Ground-state conditions on ⟨ZZ⟩ for the transverse-field Ising ferromagnet on the bilayer dice lattice, J = (−1, −1, −1), h = 6

Spins 1/2 with Pauli matrices X, Y, Z sit on the infinite bilayer dice lattice. Its 2D cell has six sites (A1, A2, B1 to B4), and B2(1,0) is B2 shifted by (1,0) cells. Each cell's 15 bonds form three symmetry classes:
class 1, J₁ = −1: A1–B2, A1–B2(1,0), A1–B2(0,1), A1–B3, A1–B3(−1,0), A1–B3(0,−1), A2–B1, A2–B1(1,0), A2–B1(0,1), A2–B4, A2–B4(−1,0), A2–B4(0,−1) (in a layer, making separate nets)
class 2, J₂ = −1: B1–B2, B3–B4 (rungs, making dimers)
class 3, J₃ = −1: A1–A2 (rungs, making dimers)
H = Σ J ZᵢZⱼ − h Σ Xᵢ counts each bond once, with h = 6. Bound z₁, the mean of ⟨ZZ⟩ over the class-1 bonds, from both sides, for every periodic state that has the least energy per site, e.

Bounds and ranges are rounded outwards (lower ends down, upper ends up). Widths and percentages come from the printed numbers.

Let z₁, z₂, z₃ be the means of ⟨ZZ⟩ over each class and x(A), x(B) those of ⟨X⟩ over each letter's sites. Then e = −2z₁ − (1/3)z₂ − (1/6)z₃ − 2x(A) − 4x(B). A ground state is stationary, ⟨[H, O]⟩ = 0 for any local O. It is also stable, ⟨P†[H, P]⟩ ≥ 0, as no local operator P can lower its energy (Bratteli–Kishimoto–Robinson). Both conditions are linear in the state, so they survive averaging over symmetries.

Call A1 site 0 and its neighbours B2, B3, B2(1,0), B2(0,1), B3(−1,0), B3(0,−1), A2 sites 1 to 7. Then
  [H, Z₀]/2i = 6Y₀
  [H, Y₀]/2i = −6Z₀ + X₀Z₁ + X₀Z₂ + X₀Z₃ + X₀Z₄ + X₀Z₅ + X₀Z₆ + X₀Z₇
For P = aZ₀ + ibY₀, stability reads a²(6x(A)) + 2ab(6) + b²(6x(A) + 6z₁ + z₃) ≥ 0 for all real a and b. So x(A) > 0 and, since |⟨ZZ⟩| ≤ 1, the determinant gives 6x(A)² + 7x(A) ≥ 6. That alone proves x(A) ≥ 0.574.
Stationarity of Y₀Z₁, with equivalent strings merged, is
  x(A) + 6⟨Y₀Y₁⟩ − 6z₁ + ⟨X₀Z₁Z₂⟩ + 2⟨X₀Z₁Z₃⟩ + 2⟨X₀Z₁Z₅⟩ + ⟨X₀Z₁Z₇⟩ = 0.

Any state bounds e from above. These repeat a unit along the given cell vectors, perhaps with commuting or disjoint gates on top, so that interval arithmetic can evaluate them on the infinite lattice.
optimized unit | repeated by | e ≤
six unentangled spins | (1,0) (0,1) | −6 + 10⁻⁶
six spins with 15 commuting gates exp(−iθSᶻSᶻ), one a bond, in local axes | (1,0) (0,1) | −6.1017
one 16-site and one 2-site cluster | (1,1) (1,−2) | −6.0691
one 16-site and one 8-site cluster joined by five 4-site and one 3-site gate | (2,−2) (1,1) | −6.1009

The matrix ⟨P†Q⟩ over any list of operators is positive semidefinite in every state. A ground state averaged over symmetries keeps its energy, so entries can be equated under translations and 24 point operations, and many vanish or coincide by spin symmetries and time reversal. Optimizing over the remaining entries, or moments, is a semidefinite program, whose dual certificate is verified in interval arithmetic. Lists are centred on A1 and B1, with 1 included, and reach is the sum of an operator's sites' distances from the centre, in bonds. This positivity uses X, Y, Z to reach 2 (60+60); H's own bond strings to reach 1 (7+4); other Pauli strings on bonds to reach 1 (56+32); products of spins two steps apart to reach 2 (297+189). Stability uses X, Y, Z to reach 1 (24+15); bond strings to reach 1 (63+36). The equations come from those short products O of two listed operators whose commutator needs no new moment. Each row minimizes and maximizes z₁, and also e where no trial energy is assumed.
row | constraints | moments | equations | z₁ | width, of the possible 2 | e | seconds for z₁
1 | positivity, and e at most the unentangled state's | 1287 | 0 | −0.010 to 0.272 | 14% | ≥ −6.1132 | 8
2 | positivity, and e at most the best trial state's | 1287 | 0 | 0.062 to 0.148 | 4.3% | ≥ −6.1132 | 10
3 | positivity and stationarity, with no trial state | 1287 | 34 | −0.578 to 0.578 | 58% | −6.1132 to 6.1132 | 5
4 | row 3, and stability for P on one site | 1287 | 34 | 0.069 to 0.167 | 4.9% | −6.1132 to −6.0028 | 7
5 | row 3, and stability for sums of one-site operators | 1287 | 34 | 0.084 to 0.116 | 1.6% | −6.1132 to −6.0936 | 10
6 | row 5, with bond strings in those sums | 1287 | 34 | 0.086 to 0.103 | 0.85% | −6.1132 to −6.1062 | 13
7 | row 6 without stationarity | 1287 | 0 | 0.085 to 0.107 | 1.1% | −6.1132 to −6.1061 | 14
8 | row 6, and e at most the best trial state's | 1287 | 34 | 0.086 to 0.103 | 0.85% | ≥ −6.1132 | 12
9 | row 8 with longer lists | 3375 | 279 | 0.091 to 0.095 | 0.20% | ≥ −6.1097 | 91

Row 9 takes X, Y, Z to reach 3 (132+123); H's own bond strings to reach 3 (31+25) for positivity and X, Y, Z to reach 3 (132+123) for stability. The trial energy alone (row 2) leaves a window of 0.086, stability and stationarity alone (row 6) leave 0.017, and together (row 8) they leave 0.017. With no wavefunction at all, the conditions prove e ≤ −6.1062, which beats every trial state here.

The rows' certificates aren't printed. Row 9 gives the best lower bound on e, and row 6 the best upper one. So −6.1097 ≤ e ≤ −6.1062, which is 0.1062 to 0.1097 below the unentangled state's −6. Quantum Monte Carlo on 864 sites at temperature 1/10 gives an uncertified −6.1105 ± 0.0011, which is 0.0008 below the lower bound, but within its error of it.
The result is 0.091 ≤ z₁ ≤ 0.095, from row 9. The unentangled state has 0.000, which is ruled out, and the best trial state has 0.079, which is ruled out. Row 8 also bounds other symmetry-averaged means:
mean | proved range
z₂ | 0.086 to 0.098
z₃ | 0.090 to 0.112
x(A) | 0.966 to 0.975
ZZ on A1–B1 (2 steps apart) | 0.015 to 0.043
ZZ on A1–A1(1,0) (2 steps apart) | 0.009 to 0.054
ZZ on A1–B2(1,1) (3 steps apart) | −0.023 to 0.048

At other fields, row 6 needs no trial state to give:
h | z₁ | e | width of e's range, relative to its lower end
2 | 0.202 to 0.836 | −2.9282 to −2.2503 | 23%
4 | 0.129 to 0.356 | −4.2240 to −4.1524 | 1.7%
8 | 0.064 to 0.069 | −8.0812 to −8.0792 | 0.025%
10 | 0.050 to 0.053 | −10.0639 to −10.0631 | 0.0079%
14 | 0.036 to 0.037 | −14.0452 to −14.0448 | 0.0028%